Casimir inequalities for a spin-½ Heisenberg strip with two sites, one pentagon and one hexagon per cell

Each cell n ∈ ℤ has spins aₙ and bₙ of length ½ (ħ = 1), and

H = Σₙ [aₙ·aₙ₊₁ − aₙ·bₙ₊₁ − bₙ·aₙ₊₂].

Bound the ground-state energy per cell, e, in exact rationals by adding angular momenta.

Bounds and percentage ranges are rounded outwards (lower ends down, upper ends up), but a fraction's decimal after ≈ is rounded to the nearest. The gap and percentages come from the printed bounds.

Averaged over n, let x = ⟨aₙ·aₙ₊₁⟩ and y = ⟨aₙ·bₙ₊₁ + bₙ·aₙ₊₂⟩/2, so that e = x − 2y. A block here is two groups of spins, with one coupling inside each and one between them. The pairs in a group of total length A add up to [A(A + 1) − Σs(s + 1)]/2, and groups of lengths A ≥ B have a scalar product in [−B(A + 1), AB]. A block's lowest level, averaged over its images under the lattice's symmetries, is a linear inequality on the means, and a linear program combines these.

Single bonds give x ≥ −3/4 and y ≤ 1/4, so e ≥ −3/4 − 1/2 = −5/4 = −1.25.

Blocks of three spins:
- a₂·(a₁ + a₃) ≥ −½×(1 + 1), so x ≥ −1/2 (the last optimum had −3/4).
Then e = x − 2y ≥ −1/2 − 1/2 = −1. An optimal point is x = −1/2, y = 1/4. Such blocks of four, five or six gain nothing in x and y alone.

Bring in the uncoupled p = ⟨aₙ·aₙ₊₂⟩ and q = ⟨aₙ·aₙ₊₃⟩, which must cancel in the end:
- (a₁ + a₂ + a₃)² ≥ 3/4 (spin ½ or more) puts its three pairs' sum at or above (3/4 − 3×3/4)/2, so 2x + p ≥ −3/4.
- With a₁ + a₂ of length 0 or 1, −2 a₄·(a₁ + a₂) + a₁·a₂ is at least 0 − 3/4 = −3/4 or −1 + 1/4 = −3/4, so x − 2p − 2q ≥ −3/4.
- With a₁ + a₄ of length 0 or 1, −2 b₂·(a₁ + a₄) + a₁·a₄ is at least 0 − 3/4 = −3/4 or −1 + 1/4 = −3/4, so −4y + q ≥ −3/4.
Then e = (2/5)(2x + p) + (1/5)(x − 2p − 2q) − (2/5)y + (2/5)(−4y + q) ≥ −3/10 − 3/20 − 1/10 − 3/10 = −17/20 = −0.85. An optimal point is x = −7/20, y = 1/4, p = −1/20, q = 1/4.

All two-group blocks of up to six among seven consecutive spins (ordered a₁, b₁, a₂, …), with 9 unknowns, give e ≥ −27/32 ≈ −0.8438 from 5 inequalities, a separate certificate that is not printed. The uncoupled p and q were picked with hindsight, by trying subsets of the means in this program's certificate.

From above, take products of blocks in which two groups at full length are coupled to their least total spin. The projection theorem gives the moments, and a bond between blocks has their product. Periods of 1, 2, 3 and 4 cells were searched.
- Single spins, repeated every three cells: point a₁, b₁, b₂, a₃ up and a₂, b₃ down. Then x = (−2×1/4 + 1/4)/3 = −1/12 and y = 1/4, so e ≤ −7/12 ≈ −0.5833.
- Pairs: nothing lower was found.
- Up to five spins, repeated every three cells: couple a₂ + b₂ + b₃ + a₄ (spin 2) with a₃ to total spin 3/2, pointing up, so that, for example, ⟨a₂·a₃⟩ = −3/8, ⟨aᶻ₂⟩ = 9/20 and ⟨aᶻ₃⟩ = −3/10; point b₁ down. Then x = (81/400 − 2×3/8)/3 = −73/400 and y = (2×81/400 + 2×1/4 + 2×3/20)/6 = 241/1200, so e ≤ −701/1200 ≈ −0.5842.

Numerically, locally translation-invariant density matrices on 10 spins certify e ≥ −0.753 (0.6 s for the best cluster tried), and a matrix-product state of bond dimension 32 certifies e ≤ −0.727 (2 s). The gap between the rational bounds −27/32 (from all two-group blocks) and −701/1200 is 0.260, about 36% of |e| ≈ 0.727. By the numerical bounds, the rational lower bound's own error is 34 to 45% of that gap.

The matrix-product state has x = −0.297, y = 0.215, p = 0.008 and q = 0.136 (uncertified). Its excess over −17/20 is the sum of each inequality's slack times its multiplier:

inequality | slack | multiplier | product
2x + p ≥ −3/4 | 0.164 | 2/5 | 0.066
x − 2p − 2q ≥ −3/4 | 0.165 | 1/5 | 0.033
y ≤ 1/4 | 0.035 | 2/5 | 0.014
−4y + q ≥ −3/4 | 0.026 | 2/5 | 0.010

These products, from the rounded means, add up to 0.123.